Gap at charge neutrality of a Dirac cone in a rectangular superlattice with plane group p2mg

In the infinite plane, H = σ·p + U + mσz with p = −i∇ and

U = 1.5 C₁ − 1.5 C₂
m = 0.1
C₁ = sin x sin y
C₂ = cos 2x cos y

The coordinates are the phases of the reciprocal basis vectors b₁ and b₂, the second anticlockwise of the first, and energies are in units of ħ|b₁| times the cone's velocity. Reciprocal vectors G = (h, j) have integer entries, and |G|² = h² + 2j². Number the bands in order as …, −1, 1, …, continuing from the bare cones. Bound Δ = min E₁(k) − max E₋₁(k).

Bounds, including those on ‖W‖ and |k| below, are rounded outwards (lower ones down, upper ones up). Percentages and bounds on Δ come from the printed numbers.

Subdivision bounds the two entries of W = U + mσz: −2.03 ≤ 0.1 + 1.5 C₁ − 1.5 C₂ ≤ 2.23 and −2.23 ≤ −0.1 + 1.5 C₁ − 1.5 C₂ ≤ 2.03. So ‖W‖ ≤ 2.23.

H has no lowest level, so a truncated matrix A gives no bound by itself. In the window |E| < 0.63, and for |k| ≤ 0.867, an omitted wave keeps a margin d = |G| − 0.867 − 2.23 − 0.63. If every d is positive, the omitted block of H − E has an inverse between ±1/d, even while W is being switched on. So by the Schur complement, with N states kept, bands −1 and 1 lie between levels N/2 and N/2 + 1 of A − R and the same levels of A + R, where R = Σ W|p⟩⟨p|W/d over the omitted states. A bound counts only if it falls inside the window. Where a coarse search puts the edges:

states | least d | E₋₁ at Γ, in A | certified | E₁ at Γ, in A | certified
22 | (√6 − 0.867) − 2.86 ≈ −1.278 | −0.06571 | no bound | 0.06571 | no bound
46 | (√11 − 0.867) − 2.86 ≈ −0.410 | −0.05043 | no bound | 0.05043 | no bound
94 | (√22 − 0.867) − 2.86 ≈ 0.963 | −0.04552 | [−0.062, −0.028] | 0.04552 | [0.028, 0.062]
170 | (√38 − 0.867) − 2.86 ≈ 2.437 | −0.04496 | [−0.0457, −0.0442] | 0.04496 | [0.0442, 0.0457]
266 | (√59 − 0.867) − 2.86 ≈ 3.954 | −0.044911 | [−0.044922, −0.044899] | 0.044911 | [0.044899, 0.044922]

In A, E₋₁ is too low with 22, 46, 94 or 170 states, and E₁ is too high with 22, 46, 94 or 170 states. The lattice's symmetries, with the spin turned to match and time reversed for each reflection, leave 1/4 of the zone, a quadrilateral with corners Γ = (0, 0), X = (1/2, 0), Y = (0, 1/2) and S = (1/2, 1/2).

k | bare cones | E₋₁ | E₁
Γ | 0, 0 | [−0.0450, −0.0448] | [0.0448, 0.0450]
X | −0.500, 0.500 | [−0.3366, −0.3365] | [0.3365, 0.3366]
Y | −0.707, 0.707 | [−0.4583, −0.4581] | [0.4581, 0.4583]
S | −0.866, 0.866 | [−0.5429, −0.5428] | [0.5428, 0.5429]

A is affine in k. On a triangle, the top Ritz value of A + R in the centre's states up to band −1 is convex, and so greatest at a corner. Six triangles give E₋₁ ≤ −0.0026:

corners | top Ritz value there
Γ, (0, 1/4), (1/4, 1/4) | −0.0026, −0.2371, −0.2889
Γ, (1/4, 0), (1/4, 1/4) | −0.0077, −0.1420, −0.2779
(0, 1/4), Y, (1/4, 1/4) | −0.2473, −0.4445, −0.2745
(1/4, 0), X, (1/4, 1/4) | −0.1629, −0.3089, −0.2450
(1/4, 1/4), Y, S | −0.2962, −0.4110, −0.5023
(1/4, 1/4), X, S | −0.2953, −0.2353, −0.5002

For E₁, add to A − R a large multiple of the projector on the centre's states up to band −1. By its rank, the least eigenvalue is still at most the level that bounds E₁. That is concave, and so least at a corner. Six triangles give E₁ ≥ 0.0025:

corners | least eigenvalue there
Γ, (0, 1/4), (1/4, 1/4) | 0.0025, 0.2371, 0.2888
Γ, (1/4, 0), (1/4, 1/4) | 0.0076, 0.1420, 0.2777
(0, 1/4), Y, (1/4, 1/4) | 0.2473, 0.4444, 0.2743
(1/4, 0), X, (1/4, 1/4) | 0.1628, 0.3087, 0.2448
(1/4, 1/4), Y, S | 0.2961, 0.4107, 0.5019
(1/4, 1/4), X, S | 0.2953, 0.2349, 0.4997

Conversely, E₋₁ ≥ −0.044922 at Γ and E₁ ≤ 0.044922 there too, so Δ ≤ 0.089844. The slack is the distance to that, as a share of its size. Now bisect the worst cell repeatedly, each half keeping its parent's bound if that is better.

triangles | max E₋₁ ≤ | min E₁ ≥ | Δ ≥ | slack | time
6 + 6 | −0.0026 | 0.0025 | 0.0051 | 94% | 2.0 s
24 + 24 | −0.0441 | 0.0441 | 0.0882 | 1.8% | 8.7 s
100 + 100 | −0.044899 | 0.044899 | 0.089798 | 0.051% | 32 s

So 0.089798 ≤ Δ ≤ 0.089844. Discarding the cells whose bounds rule them out puts the maximum within 0.004 of Γ and the minimum within 0.004 of Γ, up to symmetry.